A pentagon in the magnetic field B = 3

The vertices are (0, 0), (4, 0), (4, 2), (2, 2) and (0, 1). Bound the lowest eigenvalue λ₁ of the continuum (−i∇ − A)², with curl A = B and hard walls.

Bounds, including that on |A|, are rounded outwards (lower ones down, upper ones up). Percentages come from the printed bounds.

The flux is 3×7/2π = 3.34 quanta. Take A = B(−0.8y + 0.8, 0.2x − 0.4).

corner | A/B | squared
(0, 0) | (0.8, −0.4) | 0.8
(4, 0) | (0.8, 0.4) | 0.8
(4, 2) | (−0.8, 0.4) | 0.8
(2, 2) | (−0.8, 0) | 0.64
(0, 1) | (0, −0.4) | 0.16

So |A| ≤ 0.895B, and by the triangle inequality no √λₙ moves faster than 0.895 per unit of B. If the bound so carried for level n exceeds Ritz value n − 1, Lehmann–Goerisch restores tight lower bounds below n. Each step thus spends at least one level. At B = 0, where Lehmann–Goerisch starts the chain from Liu's bound on a higher level, 3.4890 ≤ λ₁ ≤ 3.4891. Each row carries one bound to the next field, checks it against the Ritz value below it, and encloses λ₁ there.

at the old B | new B | carried bound | Ritz | λ₁
λ₂₀ ≥ 45.86 | 0.26 | (√45.86 − 0.2327)² ≥ 42.76 | λ₁₉ ≤ 42.09 | 3.495 to 3.496
λ₁₈ ≥ 41.30 | 0.28 | (√41.30 − 0.0179)² ≥ 41.07 | λ₁₇ ≤ 40.57 | 3.496 to 3.497
λ₁₇ ≥ 40.26 | 0.44 | (√40.26 − 0.1432)² ≥ 38.46 | λ₁₆ ≤ 37.95 | 3.506 to 3.507
λ₁₆ ≥ 37.71 | 0.68 | (√37.71 − 0.2148)² ≥ 35.11 | λ₁₅ ≤ 34.85 | 3.530 to 3.531
λ₁₅ ≥ 34.54 | 0.8 | (√34.54 − 0.1074)² ≥ 33.28 | λ₁₄ ≤ 33.12 | 3.546 to 3.547
λ₁₄ ≥ 32.91 | 1.04 | (√32.91 − 0.2148)² ≥ 30.49 | λ₁₃ ≤ 30.25 | 3.586 to 3.587
λ₁₃ ≥ 30.10 | 1.14 | (√30.10 − 0.0895)² ≥ 29.12 | λ₁₂ ≤ 28.85 | 3.605 to 3.607
λ₁₂ ≥ 28.71 | 1.38 | (√28.71 − 0.2148)² ≥ 26.45 | λ₁₁ ≤ 26.34 | 3.660 to 3.661
λ₁₁ ≥ 26.21 | 1.54 | (√26.21 − 0.1432)² ≥ 24.76 | λ₁₀ ≤ 24.63 | 3.701 to 3.702
λ₁₀ ≥ 24.53 | 1.7 | (√24.53 − 0.1432)² ≥ 23.13 | λ₉ ≤ 22.91 | 3.747 to 3.748
λ₉ ≥ 22.83 | 1.9 | (√22.83 − 0.179)² ≥ 21.15 | λ₈ ≤ 20.93 | 3.811 to 3.812
λ₈ ≥ 20.89 | 2.34 | (√20.89 − 0.3938)² ≥ 17.44 | λ₇ ≤ 17.30 | 3.973 to 3.974
λ₇ ≥ 17.27 | 2.5 | (√17.27 − 0.1432)² ≥ 16.10 | λ₆ ≤ 15.95 | 4.040 to 4.041
λ₆ ≥ 15.91 | 2.82 | (√15.91 − 0.2864)² ≥ 13.70 | λ₅ ≤ 13.55 | 4.186 to 4.187
λ₅ ≥ 13.52 | 3 | (√13.52 − 0.1611)² ≥ 12.36 | λ₄ ≤ 11.62 | 4.27522 to 4.27529

After 15 steps with 771 quintic functions (2.3 s), 4.27522 ≤ λ₁ ≤ 4.27529, a width of 0.0089% of the magnetic shift, which is about 4.27529 − 3.4890 = 0.78629. Also 6.073 ≤ λ₂ ≤ 6.074 and 8.504 ≤ λ₃ ≤ 8.505. The Landau bound λ₁ ≥ B reaches 70% of λ₁, and the diamagnetic bound, which is the field-free 3.4890, reaches 82%. Uncertified, the field-free state has the position covariance C ≈ [0.380, 0.027; 0.027, 0.126], so its shift B² det C/tr C ≈ 0.839 in the best linear gauge is 1.07 times the true one.